Making a bootstrap see the offset charge of a loop of four Josephson junctions

Superconducting islands 1, 2 and 3 and the ground, 0, are joined by the junctions 1–2, 1–3 (flux phase π), 2–0 and 3–0. A junction of the default area, 1, has capacitance C and Josephson energy 3, in units of e²/2C. H = 4(n − g)ᵀc⁻¹(n − g) + V, where c is the capacitance matrix in units of C, nⱼ = −i ∂/∂φⱼ counts Cooper pairs, with no cut-off, the offset charges are g = (0.3, 0.75, 0.5), and
  V = −3 cos φ₂ − 3 cos φ₃ + 3 cos(φ₁ − φ₃) − 3 cos(φ₁ − φ₂).
Bound the ground energy E₀.

Bounds, including those on ε and the shift, are rounded outwards (lower ones down, upper ones up). Gaps and percentages come from the printed numbers.

Here c = [2, −1, −1; −1, 2, 0; −1, 0, 2], so the charging energy at g = 0 is 4n₁² + 4n₁n₂ + 4n₁n₃ + 3n₂² + 2n₂n₃ + 3n₃². With the offsets it is 4n₁² + 4n₁n₂ + 4n₁n₃ + 3n₂² + 2n₂n₃ + 3n₃² − 7.4n₁ − 6.7n₂ − 5.7n₃ + 5.0475. With uⱼ = exp(iφⱼ), n − g has the same commutators as n, so squares alone can't prove more than the ground energy at g = 0. But charges are integers, which makes each of these products P nonnegative:
  n₁(n₁ − 1), n₂(n₂ − 1), n₃(n₃ − 1), (n₁ + n₂ − 1)(n₁ + n₂ − 2), (n₁ + n₃)(n₁ + n₃ − 1), (n₂ + n₃ − 1)(n₂ + n₃ − 2), (n₁ − n₃)(n₁ − n₃ + 1), (n₁ − n₂)(n₁ − n₂ + 1), (n₂ − n₃)(n₂ − n₃ − 1), (n₁ + n₂ + n₃ − 1)(n₁ + n₂ + n₃ − 2)

The bound that ignores the offset is min ε, where ε is the local energy of any exp F at g = 0. Take
  F = 0.5 cos φ₂ + 0.5 cos φ₃ − 0.5 cos(φ₁ − φ₃) + 0.5 cos(φ₁ − φ₂)
  ∂₁F = 0.5 sin(φ₁ − φ₃) − 0.5 sin(φ₁ − φ₂)
  ∂₂F = −0.5 sin φ₂ + 0.5 sin(φ₁ − φ₂)
  ∂₃F = −0.5 sin φ₃ − 0.5 sin(φ₁ − φ₃)
  ε = −1.5 − 1.5 cos φ₂ − 1.5 cos φ₃ + 1.5 cos(φ₁ − φ₃) − 1.5 cos(φ₁ − φ₂) + 0.375 cos 2φ₂ + 0.25 cos(φ₂ + φ₃) + 0.375 cos 2φ₃ − 0.25 cos(φ₁ + φ₂ − φ₃) − 0.25 cos(φ₁ − 2φ₃) + 0.25 cos(φ₁ − φ₂ + φ₃) + 0.25 cos(φ₁ − 2φ₂) + 0.375 cos(2φ₁ − 2φ₃) − 0.25 cos(2φ₁ − φ₂ − φ₃) + 0.375 cos(2φ₁ − 2φ₂)
A sum of squares proves ε ≥ −4.4, so E₀ ≥ −4.4. On the charge states (0, 0, 1), (0, 1, 0), (0, 1, 1), (1, 0, 1), (1, 1, −1), (1, 1, 0),
  H = [2.3475, 0, −1.5, 0, 0, 0; 0, 1.3475, −1.5, 0, 1.5, 0; −1.5, −1.5, 0.6475, −1.5, 0, 1.5; 0, 0, −1.5, 2.9475, 0, 0; 0, 1.5, 0, 0, 4.6475, −1.5; 0, 0, 1.5, 0, −1.5, 1.9475],
and the vector (0.35, 0.57, 1, 0.31, −0.24, −0.48) gives E₀ ≤ −1.9.

Level L imposes ⟨O†O⟩ ≥ 0 on products of up to L of V's exponentials, or up to L − 1 and one charge, and ⟨O†PO⟩ ≥ 0 on products of up to L − 1. The duals are checked exactly. The gap is the distance to the best upper bound, relative to the shift E₀(g) − E₀(0) ≈ 0.303.

L | free moments | lower bound without P | with P | gap | seconds
1 | 38 | −4.51 | −4.51 | 4.2 | 0.04
2 | 340 | −3.6043 | −3.4345 | 0.67 | 6

A trial state with all |nⱼ| ≤ 9 gives E₀ ≤ −3.23. At g = 0, the last bound without P and a similar trial state put E₀(0) in [−3.6043, −3.5420], so the shift lies in [0.107, 0.375]. At level 2 the heaviest term with P is about 0.44 O†PO, with P = (n₁ + n₂ + n₃ − 1)(n₁ + n₂ + n₃ − 2) and O ≈ 1 − 0.2u₂ − 0.2u₃ − 0.2u₃⁻¹ − 0.2u₂⁻¹ − 0.2u₁u₃⁻¹ + 0.2u₁u₂⁻¹ + 0.1u₁⁻¹u₂ − 0.1u₁⁻¹u₃, rounded to tenths and without any smaller terms.

kept at level 2 (selected cases) | lower bound | part of the full gain
no P | −3.6043 | 0%
only ⟨P⟩ ≥ 0 | −3.6043 | 0%
only single islands' P | −3.4829 | 71.5%
only P = n₁(n₁ − 1) | −3.5587 | 26.9%
only P = n₂(n₂ − 1) | −3.5731 | 18.4%
only P = n₃(n₃ − 1) | −3.5295 | 44.1%
only P = (n₁ + n₂ − 1)(n₁ + n₂ − 2) | −3.6043 | 0%
only P = (n₁ + n₃)(n₁ + n₃ − 1) | −3.5870 | 10.2%
only P = (n₂ + n₃ − 1)(n₂ + n₃ − 2) | −3.6043 | 0%
only P = (n₁ + n₂ + n₃ − 1)(n₁ + n₂ + n₃ − 2) | −3.5315 | 42.9%
everything | −3.4345 | 100%

The last optimum without P has ⟨n⟩ = g, and its least ⟨P⟩ is ⟨n₃(n₃ − 1)⟩ = 0.032, so ⟨P⟩ ≥ 0 by itself doesn't exclude it.

As the first offset varies, with the products P shifted to follow it:

g₁ | E₀, from level 2 and a trial state
0 | [−3.44, −3.23]
0.2 | [−3.44, −3.23]
0.4 | [−3.44, −3.23]
0.6 | [−3.44, −3.23]
0.8 | [−3.44, −3.23]